Band minimum with Raman-type spin–orbit coupling, in a square lattice with plane group p4gm

A spin-½ particle in the infinite plane has H = p² + p₁σy + 0.3 σz + V, where p₁ and p₂ are the components of −i∇ along ∇x and across it (on the side of ∇y), and

V = −1.5 C₁ − C₂ + 0.6 C₃
C₁ = cos x cos y
C₂ = cos 2x + cos 2y
C₃ = sin 3x sin 2y − sin 2x sin 3y

Lengths are in units of a/2π and energies of (2πħ/a)²/2m, for a square of side a. Reciprocal vectors G = (h, j) have integer entries, and |G|² = h² + j². Bound its least energy E₁ over all Bloch vectors.

Bounds are rounded outwards (lower ones down, upper ones up), and squared distances are rounded up. Percentages come from the printed numbers.

Term by term V ≥ −(1.5×1 + 1×2 + 0.6×2) = −4.7, and subdividing the cell proves V ≥ v = −3.51. First bound E₀, the least energy of p² + V, whose eigenfunction is positive and so fully symmetric.

function | t = p² | mean square
f₁ = 1 | 0 | 1
f₂ = cos x cos y | 2 | 1/4
f₃ = cos 2x + cos 2y | 4 | 1
f₄ = sin 2x sin y − sin x sin 2y | 5 | 1/2
f₅ = cos 2x cos 2y | 8 | 1/4
f₆ = cos 3x cos y + cos x cos 3y | 10 | 1/2
f₇ = sin 3x sin 2y − sin 2x sin 3y | 13 | 1/2
f₈ = sin 4x sin y − sin x sin 4y | 17 | 1/2
f₉ = sin 4x sin 3y − sin 3x sin 4y | 25 | 1/2

C₁f₁ = f₂
C₂f₁ = f₃
C₃f₁ = f₇
Vf₁ = −1.5 f₂ − f₃ + 0.6 f₇
C₁f₂ = (1/4) f₁ + (1/4) f₃ + (1/4) f₅
C₂f₂ = f₂ + (1/2) f₆
C₃f₂ = (1/4) f₄ − (1/4) f₇ + (1/4) f₈ + (1/4) f₉
Vf₂ = −0.375 f₁ − f₂ − 0.375 f₃ + 0.15 f₄ − 0.375 f₅ − 0.5 f₆ − 0.15 f₇ + 0.15 f₈ + 0.15 f₉

Orthogonal to f₁ and f₂, p² + V ≥ t + v ≥ 4 − 3.51 = 0.49. So E = −1.298 is a lower bound if the Schur complement of p² + V − E on f₁ and f₂ is nonnegative. Each other function lowers that by at most the product of its couplings over t + v − E, which leaves [[a, b], [b, c]], with
a = 1.298 − 1/1.788 − 0.18/10.788 ≥ 0.722
c = 0.5745 − 0.140625/1.788 − 0.01125/2.788 − (9/256)/5.788 − 0.125/7.788 − 0.01125/10.788 − 0.01125/14.788 − 0.01125/22.788 ≥ 0.4673
|b| = |−0.375 − 0.375/1.788 + 0.045/10.788| ≤ 0.5806
As a > 0 and ac ≥ b², E₀ ≥ −1.298. From above, f₁ + u f₂ has energy (−0.75 u + 0.25 u²)/(1 + 0.25 u²), and u = 1.1 gives E₀ ≤ −0.401. More functions give −0.7804 ≤ E₀ ≤ −0.7803.

Without V the least energy is min [p² − √(p² + 0.09)] = −0.34, so E₁ ≥ −3.850. Multiplying the minimizing spinor plane wave by that eigenfunction gives E₁ ≤ E₀ − 0.34 ≤ −1.120. Completing squares, H = (p₁ + 0.5σy)² + p₂² − 0.25 + 0.3σz + V. A gauge field, even a matrix one, can't bring the kinetic energy below that of the spinor's modulus, so this diamagnetic inequality gives E₁ ≥ E₀ − 0.25 − 0.3 ≥ −1.331. Or give a share s of p² to the spin terms and the rest to V, and add the two parts' least energies. These rows include the best of s = 0.1, 0.2, …, 0.9:

s | spin part ≥ | lattice part ≥ | E₁ ≥
0.2 | −1.268 | −0.975 | −2.243
0.4 | −0.661 | −1.238 | −1.899
0.6 | −0.471 | −1.597 | −2.068

V's symmetries that keep the two axes, with the spin turned to match and time reversed for each reflection, leave 1/4 of the zone, a quadrilateral with corners Γ = (0, 0), X = (1/2, 0), X′ = (0, 1/2) and M = (1/2, 1/2). Keep 218 spinor waves, and use H ≥ p² − |p| − 3.81 on the rest, with |p| ≥ |G| − max |k|, in a Schur complement at energy 0.5, to get a lower matrix. Cut the domain into cells, and let μ be the lower matrix's least eigenvalue at k, which is at most the lowest band there. For any point c, μ − |k − c|² is concave in k, so its least value at the corners bounds the whole cell. With rounded entries, eight triangles give E₁ ≥ −1.248:

corners | μ there | c | squared distance to c | least difference
Γ, (0, 1/4), (1/4, 1/4) | −1.219, −1.210, −1.210 | (0.12, 0.12) | 0.029, 0.032, 0.034 | −1.248
Γ, (1/4, 0), (1/4, 1/4) | −1.219, −1.220, −1.210 | (0.13, 0.1) | 0.027, 0.025, 0.037 | −1.247
(0, 1/4), X′, (1/4, 1/4) | −1.210, −1.192, −1.210 | (0.12, 0.34) | 0.023, 0.040, 0.025 | −1.235
(1/4, 0), X, (1/4, 1/4) | −1.220, −1.214, −1.210 | (0.36, 0.1) | 0.023, 0.030, 0.035 | −1.245
(1/4, 1/4), X′, (1/4, 1/2) | −1.210, −1.192, −1.195 | (0.14, 0.36) | 0.025, 0.040, 0.032 | −1.235
(1/4, 1/4), (1/4, 1/2), M | −1.210, −1.195, −1.198 | (0.36, 0.36) | 0.025, 0.032, 0.040 | −1.238
(1/4, 1/4), X, (1/2, 1/4) | −1.210, −1.214, −1.206 | (0.38, 0.12) | 0.034, 0.029, 0.032 | −1.244
(1/4, 1/4), (1/2, 1/4), M | −1.210, −1.206, −1.198 | (0.37, 0.36) | 0.027, 0.029, 0.037 | −1.237

Ritz's value at (1/4, 0) gives E₁ ≤ −1.219597. The slack is the distance to the best upper bound, as a share of E₀ − E₁ ≈ 0.439. Now bisect the worst cell repeatedly, each half keeping its parent's bound if that is better. Here the corner values and distances aren't rounded.

method | E₁ ≥ | slack | time
diamagnetic | −1.331 | 25% | –
sharing, s = 0.4 | −1.899 | 155% | –
two triangles | −1.334 | 26% | 0.1 s
eight triangles | −1.246 | 6.0% | 0.6 s
30 triangles | −1.2245 | 1.1% | 2.5 s
120 triangles | −1.219691 | 0.021% | 9.2 s

So −1.219691 ≤ E₁ ≤ −1.219597. At Γ the band is at least −1.21872, so the minimum isn't there. The spin terms gain between 1.29 and 1.30 times what they do without V. At other couplings:

spin–orbit terms times | E₀ − E₁ | without V | a near-best k
0.5 | [0.331, 0.332] | 0.300 | (0, 0)
1 | [0.439, 0.440] | 0.340 | (0.25, 0)
1.5 | [0.716, 0.717] | 0.603 | (0, 0)